Building the Kantorovich potential of three electrons on 10 sites of a triangular lattice

A finite lattice model has three electrons, at most one per site. Along two unit vectors at 60°, the sites are A (2,0), B (3,0), C (3,1), D (2,2), E (1,3), F (2,3), G (0,4), H (1,4), J (2,4), K (1,5):

  A B
     C
    D
   E F
  G H J
     K

The gate-screened pair energy 100(1/r − 1/√(r² + 16)) is rounded to w = 76, 35, 28, 17, 13, 10, 9, 7, 6, 5 at squared distances r² = 1, 3, 4, 7, 9, 12, 13, 16, 19, 21. The mean occupations are ρ = A 0.1, B 0.2, C 0.3, D 0.5, E 0.3, F 0.3, G 0.2, H 0.3, J 0.3, K 0.5. A plan is a mixture of configurations (lists of occupied sites) with these means, and V is the least mean repulsion of any plan. No quantum state with these occupations has less.

The pair energies are
   B  C  D  E  F  G  H  J  K
A 76 35 28 17 13 10  9  7  5
B    76 35 17 17  9 10  9  6
C       76 28 35 13 17 17 10
D          76 76 28 35 28 17
E             76 76 76 35 28
F                35 76 76 35
G                   76 28 35
H                      76 76
J                         76

Given any potential u on the sites, call a configuration's repulsion minus its sum of u its net energy. If c is the lowest of the 120 net energies, averaging gives V ≥ c + Σ u_i ρ_i. Start from the Fermi–Amaldi potential, 2/3 of Σ_{j≠i} w_ij ρ_j, rounded: u = A 39, B 46, C 62, D 74, E 91, F 97, G 68, H 98, J 81, K 56. The lowest is BEJ, with c = 61 − 46 − 91 − 81 = −157, so V ≥ −157 + 220.4 = 63.4.

If every lowest configuration has at most k electrons in a set S, but ρ(S) > k, raising u on S by δ gains δ(ρ(S) − k), until a fuller configuration ties. Each step scans many sets for an S with a large gain. It lists the configurations that are lowest, then one that ties with them soonest and its present net energy. A site written twice counts double, and is raised by 2δ.
1. S = DFHJK has ρ = 1.9 but gets 1 from BEJ. BFK has 2 there, at 58 − 46 − 97 − 56 = −141, so δ = 16. Now u = (39, 46, 62, 90, 91, 113, 68, 114, 97, 72), c = −173, V ≥ 77.8.
2. S = DEK has ρ = 1.3 but gets 1 from BEJ, BFK. CEK has 2 there, at 66 − 62 − 91 − 72 = −159, so δ = 14. Now u = (39, 46, 62, 104, 105, 113, 68, 114, 97, 86), c = −187, V ≥ 82.
3. S = DEFHJK has ρ = 2.2 but gets 2 from BEJ, BFK, CEK. DHJ has 3 there, at 139 − 104 − 114 − 97 = −176, so δ = 11. Now u = (39, 46, 62, 115, 116, 124, 68, 125, 108, 97), c = −209, V ≥ 84.2.
4. S = EFGH has ρ = 1.1 but gets 1 from BEJ, BFK, CEK, DHJ, DHK. EFK has 2 there, at 139 − 116 − 124 − 97 = −198, so δ = 11. Now u = (39, 46, 62, 115, 127, 135, 79, 136, 108, 97), c = −220, V ≥ 85.3.
5. S = AG has ρ = 0.3 but gets none from BEJ, BFK, CEK, DHJ, DHK, EFK. ADH has 1 there, at 72 − 39 − 115 − 136 = −218, so δ = 2. Now u = (41, 46, 62, 115, 127, 135, 81, 136, 108, 97), c = −220, V ≥ 85.9.
6. S = CFGH has ρ = 1.1 but gets at most 1 from ADH, AFK, BEJ, BFK, CEK, DGJ, DHJ, DHK, EFK. AFH has 2 there, at 98 − 41 − 135 − 136 = −214, so δ = 6. Now u = (41, 46, 68, 115, 127, 141, 87, 142, 108, 97), c = −226, V ≥ 86.5.
7. S = BCDDEF has ρ = 2.1 but gets at most 2 from ADH, AFH, AFK, BFH, BFK, CEK, CFK, DGJ, DHJ, DHK, EFK. DFK has 3 there, at 128 − 115 − 141 − 97 = −225, so δ = 1. Now u = (41, 47, 69, 117, 128, 142, 87, 142, 108, 97), c = −228, V ≥ 86.6.

The lowest configurations can now be mixed into ρ, and such a plan attains the bound:
probability | configuration | repulsion | sum of u
0.3 | CEK | 28 + 10 + 28 = 66 | 294
0.2 | DGJ | 28 + 28 + 28 = 84 | 312
0.1 | ADH | 28 + 9 + 35 = 72 | 300
0.1 | BFH | 17 + 10 + 76 = 103 | 331
0.1 | BFK | 17 + 6 + 35 = 58 | 286
0.1 | DFK | 76 + 17 + 35 = 128 | 356
0.1 | DHJ | 35 + 28 + 76 = 139 | 367
Hence V = 0.3·66 + 0.2·84 + 0.1·72 + 0.1·103 + 0.1·58 + 0.1·128 + 0.1·139 = 86.6, which is 79.11 below the mean field, Σ_{i<j} w_ij ρ_i ρ_j = 165.71. Relative to that 79.11, the gap was 29% initially, 5.8% after step 2, 1.6% after step 4 and 0.13% after step 6.